Casimir bounds for spins 5/2 on a polyhedron of 4 triangles and 4 quadrilaterals

All 8 sites have spin s = 5/2. H = Σ J Sᵢ·Sⱼ over 14 bonds:
J = 2 on 6–8
J = 1 on 1–2, 1–4, 1–7, 2–3, 2–8, 3–4, 3–5, 4–5, 4–7, 5–6, 5–8, 6–7, 7–8
Bound E₀, the lowest of its 1,679,616 energies, by splitting H into solvable pieces.

Bounds are rounded outwards (lower ones down, upper ones up). Gaps, the slack and its shares come from the printed numbers.

If H is a sum of pieces, E₀ is at least the sum of their lowest eigenvalues. S(A) sums the spins on the sites A, so S(A)² = Σ s(s+1) + 2Σ Sᵢ·Sⱼ. Two such spins of sizes a and b, coupled to c (written a ⊗ b → c), have S(A)·S(B) = [c(c+1) − a(a+1) − b(b+1)]/2. Images are under (1 3)(5 7).

Minimizing each bond, E₀ ≥ −13×(5/2)×(5/2 + 1) − 2×(5/2)×(5/2 + 1) = −131.25. That would need S₄·S(1,3,5,7) = −4×8.75 = −35, below its minimum −27.5.

A star is a site with some of its neighbours. A linear program shares the couplings among stars:
  S₄·S(1,3,5,7) ≥ −(5/2)×(10 + 1) = −27.5
  S₈·S(2,5,6,7) ≥ −(5/2)×(10 + 1) = −27.5
  S₆·S(5,7,8) ≥ −(5/2)×(15/2 + 1) = −21.25
  S₁·S(2,7) ≥ −(5/2)×(5 + 1) = −15; likewise S₃·S(2,5)
Pairs in several pieces get their full J: 2×1 = 2 on 6–8 (and pairs equivalent by symmetry). So E₀ ≥ −27.5 − 27.5 − 21.25 − 2×15 = −106.25. No weights do better: ⟨Sᵢ·Sⱼ⟩ = −7.5 on 1–2, 1–7, 2–3, 3–5, 4–5, 4–7; −6.25 on 1–4, 2–8, 3–4, 5–6, 5–8, 6–7, 7–8; −8.75 on 6–8 obeys all such inequalities at this energy. But it makes S(1,4,7)² = 26.25 + 2×(−6.25 − 2×7.5) = −16.25, below its minimum 0.75.

Adding triangles:
  S₂·S(1,3,8) ≥ −(5/2)×(15/2 + 1) = −21.25
  0.5 S(1,4,7)² ≥ 0.5×(1/2)×(3/2) = 0.375; likewise S(3,4,5)²
  0.5 S(5,6,8)² ≥ 0.5×(1/2)×(3/2) = 0.375; likewise S(6,7,8)²
Pairs in several pieces get their full J: 2×1 = 2 on 6–8 (and pairs equivalent by symmetry). Subtract the squares' s(s+1) terms, 6×8.75 = 52.5. So E₀ ≥ −21.25 + 2×0.375 + 2×0.375 − 52.5 = −72.25. Bicliques such as S(5,7)·S(4,6,8) gain nothing.

S(A)², S(B)² and S(A)·S(B) commute, so mixed pieces are solvable too, bonded or not:
  (1/2) S₈·S(2,4,5,6,7) + (1/12) S(2,4,5,6,7)² is least at 5/2 ⊗ 15/2 → 5: (1/2)×(−85/4) + (1/12)×(255/4) = −85/16
  −(2/3) S₂·S(4,5,6,7) + (1/6) S(4,5,6,7)² is least at 5/2 ⊗ 5 → 15/2: −(2/3)×(25/2) + (1/6)×30 = −10/3
  S₁·S(2,4,7) + (1/4) S(2,4,7)² is least at 5/2 ⊗ 9/2 → 2: (−55/4) + (1/4)×(99/4) = −121/16 [2 images]
  −(1/2) S₄·S(2,6,8) + (1/4) S(2,6,8)² is least at 5/2 ⊗ 5/2 → 5: −(1/2)×(25/4) + (1/4)×(35/4) = −15/16
  (1/2) S(5,7)·S(6,8) − (1/4) S(5,7)² + (1/2) S(6,8)² is least at 5 ⊗ 3 → 2: (1/2)×(−18) − (1/4)×30 + (1/2)×12 = −21/2
Pairs in several pieces get their full J: 2×1/2 + 1/6 − 1/2 − 2/3 = 0 on 2–4; 1/2 + 1/6 − 2/3 = 0 on 2–5, 2–6; 2×1/2 = 1 on 2–8, 5–8; 1/2 + 1/3 + 1/6 = 1 on 4–5, 5–6; 1/3 + 1/6 − 1/2 = 0 on 4–6, 5–7; 1/2 − 1/2 = 0 on 4–8; 1 + 2×1/2 = 2 on 6–8 (and pairs equivalent by symmetry). Subtract the squares' s(s+1) terms, (23/6)×(35/4) = 805/24. So E₀ ≥ −85/16 − 10/3 − 2×121/16 − 15/16 − 21/2 − 805/24 = −275/4.

Any state's mean energy bounds E₀ from above. A collinear state with 2, 4, 6 down frustrates 1–7, 3–5, 5–8, 7–8 and gives −12.5 − 9×6.25 + 4×6.25 = −43.75. In a coupled state Sᵢ acts as gᵢS(A) (projection theorem), with g = 1 at first. Joining A to B adds the energy K times the product S(A)·S(B), where K = Σ J gᵢgⱼ over the bonds between them:
  Align S(1,3,8) to 15/2: g = 1/3.
  Align S(4,6) to 5: g = 1/2.
  Align S(5,7) to 5: g = 1/2.
  S(1,3,8) with S₂, 15/2 ⊗ 5/2 → 5: product (30 − 63.75 − 8.75)/2 = −21.25, K = 3×1×(1/3) = 1, energy −21.25; g scales by (63.75 − 21.25)/30 = 17/12 and −5/12.
  S(4,6) with S(5,7), 5 ⊗ 5 → 5: product (30 − 30 − 30)/2 = −15, K = 4×1×(1/2)×(1/2) = 1, energy −15; g scales by 1/2 and 1/2.
  S(1,2,3,8) with S(4,5,6,7), 5 ⊗ 5 → 0: product (0 − 30 − 30)/2 = −30, K = 6×1×(1/4)×(17/36) + 2×(1/4)×(17/36) = 17/18, energy −85/3.
So E₀ ≤ −21.25 − 15 − 85/3 = −775/12, with S = 0.

method | certified E₀ | relative gap to −66.098
14 bonds | ≥ −131.250 | 98.6%
+ 60 stars | ≥ −106.250 | 61%
+ 4 triangles | ≥ −72.250 | 9.3%
+ 7 bicliques | ≥ −72.250 | 9.3%
6 pieces as above | ≥ −68.750 | 4.0%
best mixed pieces found (0.4 s) | ≥ −68.686 | 3.9%
SDP, ⟨O†O⟩ ≥ 0 for O linear in the spins (18 moments, <0.1 s) | ≥ −78.751 | 19%
SDP, O quadratic (244 moments, 0.1 s) | ≥ −66.767 | 1.0%
collinear | ≤ −43.750 | 34%
coupled | ≤ −64.583 | 2.3%
matrix-product state (80 multiplets kept, S = 0, 1 s) | ≤ −66.098 | 0

Uncertified ⟨Sᵢ·Sⱼ⟩, averaged over images, in the matrix-product state (coupled state in brackets): −7.11 (−7.08) on 1–2, −3.63 (−3.54) on 1–4, −3.94 (−3.54) on 1–7, −6.55 (−7.08) on 2–8, −3.73 (−3.75) on 4–5, −3.74 (−3.75) on 5–6, −3.30 (−3.54) on 5–8, −4.33 (−3.54) on 6–8. The last split's slack, −66.098 + 68.75 = 2.652, divides among its pieces by how far their means in that state (from unrounded correlations) exceed their minima:
piece | mean | minimum | share with images
S₁·S(2,4,7) + 0.25 S(2,4,7)² | −6.915 | −7.5625 | 49%
0.5 S(5,7)·S(6,8) − 0.25 S(5,7)² + 0.5 S(6,8)² | −10.01 | −10.5 | 18%
−0.5 S₄·S(2,6,8) + 0.25 S(2,6,8)² | −0.45 | −0.9375 | 18%
0.5 S₈·S(2,4,5,6,7) + (1/12) S(2,4,5,6,7)² | −4.99 | −5.3125 | 12%
−(2/3) S₂·S(4,5,6,7) + (1/6) S(4,5,6,7)² | −3.280 | −10/3 | 2%
Rounding makes the shares total 99%.